Completing the square for a hindered plane rotor

(a) A plane rotor has H = −d²/dθ² + V with V = 4 cos θ, on 2π-periodic functions and in units of its rotational constant. E₀ is its lowest energy. Bound E₀ from below by factorizing H, and from above by a trial state.
(b) As in (a), with V = 9 cos θ.

Bounds are rounded outwards (lower ones down, upper ones up). Gaps, and the percentages by which bounds miss, come from the rounded numbers as printed.

(a) The ground state has no node, so work among states even in θ. With c = cos θ ∈ [−1, 1], V = 4c.

For real W(θ), integrating ‖ψ′ + Wψ‖² by parts gives H = A†A + U, with A = d/dθ + W and U = V + W′ − W². As A†A ≥ 0, E₀ ≥ inf U, and a number lies under U if the difference can be written with no negative term.

With W = a sin θ, U = a²c² + (a + 4)c − a², and inf U is largest near a = −1.28. For W = −(4/3) sin θ,
  W′ = −4c/3 and W² = 16/9 − 16c²/9
  U = 16c²/9 + 8c/3 − 16/9
  U + 25/9 = 16c²/9 + 8c/3 + 1 = (16/9)(c + 3/4)² ≥ 0
so E₀ ≥ −25/9 > −2.778.

With W = (bc + a) sin θ, U = b²c⁴ + 2abc³ + (a² − b² + 2b)c² + (−2ab + a + 4)c − a² − b, and inf U is largest near a = −1.66 and b = −0.333. For W = (−13c/40 − 33/20) sin θ,
  W′ = −13c²/20 − 33c/20 + 13/40 and W² = −169c⁴/1600 − 429c³/400 − 4187c²/1600 + 429c/400 + 1089/400
  U = 169c⁴/1600 + 429c³/400 + 3147c²/1600 + 511c/400 − 959/400
  U + 107/40 = (c + 1)[(c + 2/3)²(169c/1600 + 6959/30000) + (23763/40000)(c + 434/801)²] ≥ 0
so E₀ ≥ −107/40 = −2.675.

Upper bound. The mean energy of any trial state is at least E₀. Take ψ = 1 − c, so that ψ′ = sin θ. Averaging over the normalized measure, ⟨cⁿ⁺²⟩/⟨cⁿ⟩ = (n + 1)/(n + 2) and odd moments vanish, so ⟨c²⟩ = 1/2. Then
  norm = ⟨c² − 2c + 1⟩ = 1/2 + 1 = 3/2
  kinetic = ⟨−c² + 1⟩ = −1/2 + 1 = 1/2
  potential = ⟨4c³ − 8c² + 4c⟩ = −4
and E₀ ≤ (1/2 − 4)/(3/2) = −7/3 < −2.333.

A more flexible state does better. Take ψ = 1 − 7c/3 + 4c²/3, so that ψ′ = (7/3 − 8c/3) sin θ. With ⟨c⁴⟩ = 3/8 as well,
  norm = ⟨16c⁴/9 − 56c³/9 + 73c²/9 − 14c/3 + 1⟩ = 2/3 + 73/18 + 1 = 103/18
  kinetic = ⟨−64c⁴/9 + 112c³/9 + 5c²/3 − 112c/9 + 49/9⟩ = −8/3 + 5/6 + 49/9 = 65/18
  potential = ⟨64c⁵/9 − 224c⁴/9 + 292c³/9 − 56c²/3 + 4c⟩ = −28/3 − 28/3 = −56/3
and E₀ ≤ (65/18 − 56/3)/(103/18) = −271/103 < −2.631.

So −2.675 ≤ E₀ ≤ −2.631, a gap of 3.3% of the zero-point energy (1.35). Numerically (uncertified) E₀ ≈ −2.6517. On the same scale the lower bounds −2.778 and −2.675 miss it by 9.4% and 1.7%, and the upper bounds −2.333 and −2.631 by 24% and 1.5%. In the numerical state, and for the last W, ⟨A†A⟩ makes up 18% of E₀ + 107/40 and ⟨U + 107/40⟩ the other 82%.

(b) With c = cos θ ∈ [−1, 1], V = 9c.

With W = a sin θ, U = a²c² + (a + 9)c − a², and inf U is largest near a = −1.99. For W = −2 sin θ,
  W′ = −2c and W² = 4 − 4c²
  U = 4c² + 7c − 4
  U + 113/16 = 4c² + 7c + 49/16 = 4(c + 7/8)² ≥ 0
so E₀ ≥ −113/16 > −7.063.

With W = (bc + a) sin θ, U = b²c⁴ + 2abc³ + (a² − b² + 2b)c² + (−2ab + a + 9)c − a² − b, and inf U is largest near a = −2.56 and b = −0.517. For W = (−12c/25 − 63/25) sin θ,
  W′ = −24c²/25 − 63c/25 + 12/25 and W² = −144c⁴/625 − 1512c³/625 − 153c²/25 + 1512c/625 + 3969/625
  U = 144c⁴/625 + 1512c³/625 + 129c²/25 + 2538c/625 − 3669/625
  U + 3481/500 = (c + 3/4)²[(c + 1)(144c/625 + 1152/625) + 3/250] + (81/1250)(c + 31/36)² ≥ 0
so E₀ ≥ −3481/500 = −6.962.

Upper bound. Take ψ = 1 − c, so that ψ′ = sin θ. Averaging over the normalized measure, ⟨cⁿ⁺²⟩/⟨cⁿ⟩ = (n + 1)/(n + 2) and odd moments vanish, so ⟨c²⟩ = 1/2. Then
  norm = ⟨c² − 2c + 1⟩ = 1/2 + 1 = 3/2
  kinetic = ⟨−c² + 1⟩ = −1/2 + 1 = 1/2
  potential = ⟨9c³ − 18c² + 9c⟩ = −9
and E₀ ≤ (1/2 − 9)/(3/2) = −17/3 < −5.666.

A more flexible state does better. Take ψ = 1 − 4c + 3c², so that ψ′ = (4 − 6c) sin θ. With ⟨c⁴⟩ = 3/8 as well,
  norm = ⟨9c⁴ − 24c³ + 22c² − 8c + 1⟩ = 27/8 + 11 + 1 = 123/8
  kinetic = ⟨−36c⁴ + 48c³ + 20c² − 48c + 16⟩ = −27/2 + 10 + 16 = 25/2
  potential = ⟨81c⁵ − 216c⁴ + 198c³ − 72c² + 9c⟩ = −81 − 36 = −117
and E₀ ≤ (25/2 − 117)/(123/8) = −836/123 < −6.796.

So −6.962 ≤ E₀ ≤ −6.796, a gap of 8.1% of the zero-point energy (2.06). Numerically (uncertified) E₀ ≈ −6.9432. On the same scale the lower bounds −7.063 and −6.962 miss it by 5.8% and 0.91%, and the upper bounds −5.666 and −6.796 by 62% and 7.1%. In the numerical state, and for the last W, ⟨A†A⟩ makes up 10% of E₀ + 3481/500 and ⟨U + 3481/500⟩ the other 90%.